Stability against breakup of charges (+2, −1, −1, +2, −2) of masses (3, 1.5, 1.5, 1, 1)

Five point charges move in continuous three-dimensional space, with H = Σ pᵢ²/2mᵢ + Σᵢ<ⱼ qᵢqⱼ/rᵢⱼ and ħ = 1. Particles 1 to 5 have charges +2, −1, −1, +2, −2 and masses 3, 1.5, 1.5, 1, 1. E is the bottom of the spectrum, at zero total momentum, with identical particles symmetric in space. Labels such as 12 name groups of particles. Is there a bound state, and by how much?

All bounds are rounded outwards (lower ones down, upper ones up), with T and the required −V rounded up. Percentages come from the printed numbers and, except the first trial function's, are rounded down.

By the HVZ theorem the continuum starts at the lowest breakup into two fragments. A trial energy proves binding only against lower bounds on those. A fragment with no attraction counts as 0, and a pair with attraction −g/r and ν = 1/mᵢ + 1/mⱼ has −g²/(2ν). Triples are bounded below by a verified local energy (Barta) or by their pairs, and quadruples by a splitting into triples. Upper bounds come from Gaussians or from their own breakups. Rounded outwards:
12, 13: g = 2, ν = 1, energy −2
15: g = 4, ν = 4/3, energy −6
24, 34: g = 2, ν = 5/3, energy −1.2
45: g = 4, ν = 2, energy −4
123: [−2.9068, −2.9014], at least 45% below its pair 12
124, 134: [−2.0038, −2.0000], not shown to be below its pair 12
125, 135: [−6.0112, −6.0000], not shown to be below its pair 15
145: [−6.0132, −6.0000], not shown to be below its pair 15
234: [−1.7933, −1.7905], at least 49% below its pair 24
245, 345: [−4.0182, −4.0000], not shown to be below its pair 45
1234: [−3.4439, −3.2000]
1235: [−6.0104, −6.0000]
1245, 1345: [−7.7349, −7.2075]
2345: [−4.0100, −4.0000]

The breakups, up to symmetry, are:
fragments | their charges | energy
234 + 15 | 0, 0 | [−7.7933, −7.7905]
1245 + 3 | +1, −1 | [−7.7349, −7.2075]
125 + 34 | −1, +1 | [−7.2112, −7.2000]
123 + 45 | 0, 0 | [−6.9068, −6.9014]
245 + 13 | −1, +1 | [−6.0182, −6.0000]
145 + 23 | +2, −2 | [−6.0132, −6.0000]
1235 + 4 | −2, +2 | [−6.0104, −6.0000]
2345 + 1 | −2, +2 | [−4.0100, −4.0000]
1234 + 5 | +2, −2 | [−3.4439, −3.2000]
124 + 35 | +3, −3 | [−2.0038, −2.0000]
235 + 14 | −4, +4 | 0
The lowest is 234 + 15.

A first trial function is exp(−Σ aᵢⱼrᵢⱼ²), with a₁₂ = a₁₃ = 0.0076, a₁₅ = 2.5, a₂₄ = a₃₄ = 0.27, a₄₅ = 0.0076 and the rest zero. Its kinetic energy is (3/2)Σaν ≈ (3/2)(2 × 0.0076 × 1 + 2.5 × 4/3 + 2 × 0.27 × 5/3 + 0.0076 × 2) ≈ 6.40. Each ⟨1/r⟩ is √(8/(πΩ)), where Ω is the pair's resistance in a network of conductances aᵢⱼ: Ω₁₂ = Ω₁₃ = 45.91, Ω₁₄ = 44.72, Ω₁₅ = 0.3992, Ω₂₃ = 7.205, Ω₂₄ = Ω₃₄ = 3.636, Ω₂₅ = Ω₃₅ = 46.04, Ω₄₅ = 44.85. The potential energy is −4 × 0.2355 + 4 × 0.2386 − 4 × 2.526 + 0.5945 − 4 × 0.8369 + 4 × 0.2352 − 4 × 0.2383 ≈ −12.86. The total, about −6.46, is 17% short of −7.7933.

Sums of such Gaussians, symmetrized and with every aᵢⱼ locally optimized as a random search adds terms, under a growing cap on their widths, give in ball arithmetic the upper bounds U. Margins are relative, and rounded down.
Gaussians | U | margin below −7.7933 | below −7.7905 (no proof) | seconds
1 | −6.66 | −14.6% | −14.6% | 0.06
4 | −7.67 | −1.59% | −1.55% | 0.3
12 | −7.77 | −0.299% | −0.264% | 1.1
35 | −7.7887 | −0.0591% | −0.0232% | 2.4
100 | −7.8906 | 1.24% | 1.28% | 7.3
300 | −7.8967 | 1.32% | 1.36% | 33

U first passes −7.7933 with 100 Gaussians. The system is bound, by at least 0.103. A separate splitting of H into triples gives E ≥ −9.558, so the binding energy is at most 1.77.

In the last trial state (⟨1/r⟩ is rounded so as to raise the energy, and ⟨r⟩ is uncertified):
pairs | qᵢqⱼ | ⟨1/r⟩ | ⟨r⟩ | ⟨r⟩ of the pair alone
12, 13 | −2 | 0.95593 | 1.63 | 0.750
14 | +4 | 0.83759 | 1.60 | –
15 | −4 | 2.7148 | 0.581 | 0.500
23 | +1 | 0.73320 | 1.78 | –
24, 34 | −2 | 1.0691 | 1.39 | 1.25
25, 35 | +2 | 0.80504 | 1.72 | –
45 | −4 | 1.0343 | 1.55 | 0.750
Its potential energy is thus V ≤ −15.792, and its kinetic energy is found to be T ≤ 4.3981/m₁ + 0.81353/m₂ + 0.81353/m₃ + 1.2496/m₄ + 4.0965/m₅. For other masses the same state, best dilated, gives E ≤ −V²/(4T). That proves binding if it's below each breakup whose fragments don't have opposite charges, since a 1/r tail binds any that do. For a fragment of three or more, lighter particles keep the lower bound, and ones f times as heavy at worst multiply it by f. For example:
change | T | E ≤ | those breakups ≥ | verdict
m₁ × 0.8 | 8.2634 | −7.544 | −7.441 (15 + 234) | bound
m₁ × 1.25 | 7.6037 | −8.199 | −8.110 (15 + 234) | bound
m₂ × 0.8 | 8.0325 | −7.761 | −7.794 (15 + 234) | undecided
m₂ × 1.25 | 7.7884 | −8.005 | −8.242 (15 + 234) | undecided
m₄ × 0.8 | 8.2093 | −7.594 | −7.794 (15 + 234) | undecided
m₄ × 1.25 | 7.6470 | −8.153 | −8.242 (15 + 234) | undecided
m₅ × 0.8 | 8.9210 | −6.988 | −6.846 (15 + 234) | bound
m₅ × 1.25 | 7.0776 | −8.809 | −8.853 (15 + 234) | undecided
m₂ and m₃ × 0.8 | 8.1681 | −7.632 | −7.794 (15 + 234) | undecided
m₂ and m₃ × 1.25 | 7.6799 | −8.118 | −8.242 (15 + 234) | undecided
At the original masses it's enough that −V ≥ 15.690 > √(4 × 7.8969 × 7.7933). The repulsions add up to at most 7.304 and can only raise thresholds, so they could all be 1.3% stronger.